A particle in a polyiamond of 41 triangles

·· ·· ·· ·· ·· ·· ·· ·· ▲A ·· ·· ··
·· ▲B ·· ▲C ▼D ▲E ▼F ▲G ▼H ▲I ·· ··
·· ▼J ▲K ▼L ▲M ▼N ▲O ▼P ▲Q ▼R ▲S ··
▼T ▲U ▼V ▲W ▼X ▲Y ▼Z ▲a ▼b ▲c ▼d ▲e
·· ▼f ▲g ▼h ·· ▼i ▲j ▼k ▲l ▼m ▲n ▼o

These equilateral triangles of side 1 are joined along their common edges. Bound the lowest eigenvalue λ₁ of the continuum −∇² with hard walls. Then enclose the next levels.

Bounds are rounded outwards (lower ones down, upper ones up), and the tabulated levels μ are rounded down. Gaps and ratios come from the printed bounds.

The area is 41√3/4, so Faber–Krahn gives λ₁ ≥ 1.023. Along the three lattice directions, chord lengths ℓ are at most (6, 4, 4) in X, Y, Z, a and b; (5, 4, 4) in L, M, N, O, P, Q and R; (4, 4, 4) in C, D, E, F, G, H, I, i, j and k. Each chord costs at least π²/ℓ², |∇ψ|² is 2/3 of the three squared derivatives' sum, and no triangle, listed or not, has a smaller Σ1/ℓ² than the first, so λ₁ ≥ (2π²/3)(1/36 + 1/16 + 1/16) ≥ 1.005.

Crouzeix–Raviart functions are linear on each triangle and match only at edge midpoints. Their lowest level μ obeys μu = 16u − 4s, where s sums u over the other edges of an edge's two triangles. By Collatz–Wielandt, the largest s/u for any positive u on the 51 inner edges bounds μ from below:

edge | u | s | s/u ≤
AH | 16 | 36 + 22 = 58 | 3.625
BJ | 6 | 22 | 3.667
CD | 16 | 30 + 29 = 59 | 3.688
CL | 30 | 16 + 39 + 55 = 110 | 3.667
DE | 29 | 16 + 33 + 57 = 106 | 3.656
EF | 33 | 29 + 57 + 35 = 121 | 3.667
EN | 57 | 29 + 33 + 69 + 78 = 209 | 3.667
FG | 35 | 33 + 36 + 60 = 129 | 3.686
GH | 36 | 16 + 35 + 60 + 22 = 133 | 3.695
GP | 60 | 35 + 36 + 79 + 71 = 221 | 3.684
HI | 22 | 16 + 36 + 29 = 81 | 3.682
IR | 29 | 22 + 54 + 29 = 105 | 3.621
JK | 22 | 6 + 39 + 35 = 80 | 3.637
KL | 39 | 30 + 22 + 35 + 55 = 142 | 3.642
KV | 35 | 22 + 39 + 27 + 39 = 127 | 3.629
LM | 55 | 30 + 39 + 69 + 65 = 203 | 3.691
MN | 69 | 57 + 55 + 65 + 78 = 255 | 3.696
MX | 65 | 55 + 69 + 53 + 63 = 240 | 3.693
NO | 78 | 57 + 69 + 79 + 83 = 288 | 3.693
OP | 79 | 60 + 78 + 83 + 71 = 292 | 3.697
OZ | 83 | 78 + 79 + 72 + 77 = 306 | 3.687
PQ | 71 | 60 + 79 + 54 + 69 = 262 | 3.691
QR | 54 | 29 + 71 + 69 + 29 = 198 | 3.667
Qb | 69 | 71 + 54 + 71 + 59 = 255 | 3.696
RS | 29 | 29 + 54 + 24 = 107 | 3.690
Sd | 24 | 29 + 38 + 19 = 86 | 3.584
TU | 11 | 27 + 12 = 39 | 3.546
UV | 27 | 35 + 11 + 12 + 39 = 97 | 3.593
Uf | 12 | 11 + 27 + 6 = 44 | 3.667
VW | 39 | 35 + 27 + 53 + 28 = 143 | 3.667
WX | 53 | 65 + 39 + 28 + 63 = 195 | 3.680
Wh | 28 | 39 + 53 + 10 = 102 | 3.643
XY | 63 | 65 + 53 + 72 + 42 = 232 | 3.683
YZ | 72 | 83 + 63 + 42 + 77 = 265 | 3.681
Yi | 42 | 63 + 72 + 20 = 155 | 3.691
Za | 77 | 83 + 72 + 71 + 56 = 282 | 3.663
ab | 71 | 69 + 77 + 56 + 59 = 261 | 3.677
ak | 56 | 77 + 71 + 29 + 30 = 207 | 3.697
bc | 59 | 69 + 71 + 38 + 38 = 216 | 3.662
cd | 38 | 24 + 59 + 38 + 19 = 140 | 3.685
cm | 38 | 59 + 38 + 24 + 19 = 140 | 3.685
de | 19 | 24 + 38 + 8 = 70 | 3.685
eo | 8 | 19 + 8 = 27 | 3.375
fg | 6 | 12 + 10 = 22 | 3.667
gh | 10 | 28 + 6 = 34 | 3.400
ij | 20 | 42 + 29 = 71 | 3.550
jk | 29 | 56 + 20 + 30 = 106 | 3.656
kl | 30 | 56 + 29 + 24 = 109 | 3.634
lm | 24 | 38 + 30 + 19 = 87 | 3.625
mn | 19 | 38 + 24 + 8 = 70 | 3.685
no | 8 | 8 + 19 = 27 | 3.375

So μ ≥ 16 − 4×207/56 = 17/14, from ak. Liu's bound 1/λ₁ ≤ 1/μ + (0.1893h)² allows for what such functions miss on triangles of side h. With h = 1 it gives λ₁ ≥ 1.163. From above, take a continuous piecewise linear ψ with these values on the lattice with h = 1/2, where dots lie on the wall:

                                     ·
                                   ·   ·
         ·       ·   ·   ·   ·   ·   2   ·
       ·   ·   ·   4   6   7   8   7   5   ·
     ·   0   ·   5   9  12  14  14  11   7   ·
       ·   2   5  10  14  17  18  17  13   7   ·
 ·   ·   ·   4   8  12  16  19  19  17  12   6   ·
   ·   1   2   5   7  10  15  17  17  14   9   4   ·
     ·   1   2   3   ·   8  12  13  12   9   6   2   ·
       ·   1   1   ·   ·   5   7   7   6   4   2   ·
         ·   ·   ·       ·   ·   ·   ·   ·   ·   ·

With Σψ² = 6283 and Σψψ′ = 17178 over neighbouring pairs, λ₁ ≤ 32(18849 − 17178)/(18849 + 17178) ≤ 1.485. On finer meshes, the same two methods give:

h | edges | μ | lower | upper | gap/upper | time
1/2 | 225 | 1.3616 | 1.345 | 1.475 | 8.8% | 20 ms
1/4 | 942 | 1.3899 | 1.385 | 1.432 | 3.3% | 30 ms
1/8 | 3852 | 1.4009 | 1.399 | 1.417 | 1.3% | 90 ms
1/16 | 15576 | 1.4052 | 1.4049 | 1.4116 | 0.47% | 2.0 s (also bounding λ₂ to λ₉)

The finest mesh also proves λ₂ ≥ ρ = 2.69. For a normalized trial state u of energy Λ < ρ and a field σ with div σ = −Λu, let η² = ∫|σ − ∇u|². Lehmann–Goerisch gives 1/λ₁ ≤ 1/Λ + ρη²/(Λ²(ρ − Λ)).

degree | triangles | η² | lower | upper Λ | gap/upper | time
2 | 164 | 0.012 | 1.392 | 1.417 | 1.8% | 10 ms
4 | 164 | 0.0030 | 1.4038 | 1.41014 | 0.45% | 20 ms
2 | 268, graded | 0.00163 | 1.4062 | 1.40971 | 0.25% | 20 ms
4 | 372, graded | 1.4×10⁻⁵ | 1.408250 | 1.4082802 | 0.0021% | 50 ms

With λ₆ ≥ 7.19 and five trial states of degree 4, the matrix form of the same bound gives:

level | Liu, h = 1/16 | lower | upper | upper over λ₁'s
2 | 2.692 | 2.70342 | 2.70359 | 1.92
3 | 3.918 | 3.92978 | 3.92998 | 2.79
4 | 4.507 | 4.51859 | 4.51879 | 3.21
5 | 5.392 | 5.40428 | 5.40457 | 3.84